4 bosons with Coulomb and harmonic forces in 3D

In the 3D continuum (ħ = 1), 4 bosons have H = Σ pᵢ²/2 + Σ (−1/rᵢⱼ + 2rᵢⱼ²), with 6 pairs. Bound the lowest energy E at zero total momentum.

Final and intermediate bounds are rounded outwards (lower ones down, upper ones up), with their coefficients rounded in the safe direction. Gaps come from the printed numbers.

1. Hall and Post's identity. At zero total momentum Σ pᵢ² = Σ (pᵢ − pⱼ)²/4, so H is 1/2 of a sum over pairs of h = −∇² − 2/r + 4r².

2. A Coulomb envelope. Positive powers of r are convex in 1/r, so they lie above their tangents, and −∇² − g/r ≥ −g²/(2ℓ + 2)² at angular momentum ℓ.
Touching at r = 0.57, h ≥ −∇² + 3.8988 − 3.481544/r ≥ 3.8988 − 3.481544²/4 ≥ 0.868.
So E ≥ 3·0.868 ≥ 2.60.

3. Local energies. If φu > 0 and Q = r(h − ε)(φu)/φ ≥ 0, then h ≥ ε at that angular momentum, by Barta's inequality. The polynomial u is the series solution of Q = 0, cut off and rounded down.
ε = 2.1, φ = exp(−1.7r − 0.5r²): Q = −ru″ − (2 − 3.4r − 2r²)u′ + (1.4 − 1.99r − 3.4r² + 3r³)u.
Then u = 1 + 0.7r gives Q ≥ 1.37r − 3.393r² + 0.62r³ + 2.1r⁴ ≥ r(r − 0.6421)²(3.3168 + 2.1r), term by term.
ε = 2.30, φ = exp(−1.6r − 0.8r²): Q = −ru″ − (2 − 3.2r − 3.2r²)u′ + (1.2 − 0.06r − 5.12r² + 1.44r³)u.
Then u = 1 + 0.6r + 0.43r² gives Q ≥ 0.032r² + 1.09r³ − 1.34r⁴ + 0.619r⁵ ≥ 0, as 1.34² ≤ 4·1.09·0.619.
ε = 2.41, φ = exp(−1.7r − 0.8r²): Q = −ru″ − (2 − 3.4r − 3.2r²)u′ + (1.4 − 0.5r − 5.44r² + 1.44r³)u.
Then u = 1 + 0.7r + 0.476r² + 0.0294r³ gives Q ≥ 0.004r + 0.0004r² + 0.7814r³ − 1.314r⁴ + 0.5255r⁵ + 0.04233r⁶ ≥ r³(r − 1.11)²(0.6194 + 0.04233r), term by term.
ε = 2.436, φ = exp(−2.6r − 0.8r²): Q = −ru″ − (2 − 5.2r − 3.2r²)u′ + (3.2 − 4.396r − 8.32r² + 1.44r³)u.
Then u = 1 + 1.6r + 1.507r² + 0.8551r³ + 0.3611r⁴ + 0.09607r⁵ + 0.02132r⁶ gives Q ≥ 0.002r + 0.0004r² + 0.001908r³ + 0.0000004r⁴ + 0.0001364r⁵ + 0.075196r⁶ + 0.036302r⁷ − 0.039042r⁸ + 0.030700r⁹ ≥ 0, as 0.039042² ≤ 4·0.036302·0.030700.
The first polynomial gives E ≥ 3·2.1 = 6.3, and the last E ≥ 3·2.436 ≥ 7.30.

4. A trial state. With all 4 in exp(−r²/2), the relative motion has the oscillator energy 9/2, half of it kinetic, and Σ⟨1/rᵢⱼ⟩ = 6·√(2/π) ≥ 4.7873 and Σ⟨rᵢⱼ²⟩ = 6·3 = 18.

5. The upper bound. Stretching that state by t gives ⟨H⟩ ≤ 9/(4t²) − 4.7873/t + 36t². At t = 0.43, E ≤ 7.70.

Result: 7.30 ≤ E ≤ 7.70. Relative to the trial state's kinetic energy, (9/4)/0.43² ≈ 12.2, the gaps are 41.8% (Coulomb envelope), 11.5% (first polynomial) and 3.3% (last polynomial). The pair's numerical solution, which guided each ε, would give 7.34 (uncertified).

Second case. 4 bosons have H = Σ pᵢ²/2 + Σ (−1/rᵢⱼ + 8rᵢⱼ²), with 6 pairs.

1. Hall and Post's identity. At zero total momentum Σ pᵢ² = Σ (pᵢ − pⱼ)²/4, so H is 1/2 of a sum over pairs of h = −∇² − 2/r + 16r².

2. A Coulomb envelope.
Touching at r = 0.43, h ≥ −∇² + 8.8752 − 4.544224/r ≥ 8.8752 − 4.544224²/4 ≥ 3.712.
So E ≥ 3·3.712 ≥ 11.13.

3. Local energies.
ε = 6.7, φ = exp(−1.1r − 1.6r²): Q = −ru″ − (2 − 2.2r − 6.4r²)u′ + (0.2 + 1.69r − 7.04r² + 5.76r³)u.
Then u = 1 + 0.1r gives Q ≥ 1.93r − 6.24r² + 5.05r³ + 0.576r⁴ ≥ 0, as 6.24² ≤ 4·1.93·5.05.
ε = 7.07, φ = exp(−2.1r − 1.6r²): Q = −ru″ − (2 − 4.2r − 6.4r²)u′ + (2.2 − 1.88r − 13.44r² + 5.76r³)u.
Then u = 1 + 1.1r + 0.86r² gives Q ≥ 0.648r² + 0.367r³ − 5.23r⁴ + 4.95r⁵ ≥ r²(r − 0.67)²(1.40 + 4.95r), term by term.
ε = 7.10, φ = exp(−2.4r − 1.6r²): Q = −ru″ − (2 − 4.8r − 6.4r²)u′ + (2.8 − 3.26r − 15.36r² + 5.76r³)u.
Then u = 1 + 1.4r + 1.23r² + 0.357r³ gives Q ≥ 0.004r² + 2.130r³ − 5.139r⁴ + 1.601r⁵ + 2.056r⁶ ≥ r³(r − 0.690)²(4.438 + 2.056r), term by term.
The first polynomial gives E ≥ 3·6.7 = 20.1, and the last E ≥ 3·7.10 = 21.3.

4. A trial state. As in the last case.

5. The upper bound. Stretching that state by t gives ⟨H⟩ ≤ 9/(4t²) − 4.7873/t + 144t². At t = 0.32, E ≤ 21.76.

Result: 21.3 ≤ E ≤ 21.76. Relative to the trial state's kinetic energy, (9/4)/0.32² ≈ 22.0, the gaps are 48.3% (Coulomb envelope), 7.5% (first polynomial) and 2.1% (last polynomial). The pair's numerical solution would give 21.42 (uncertified).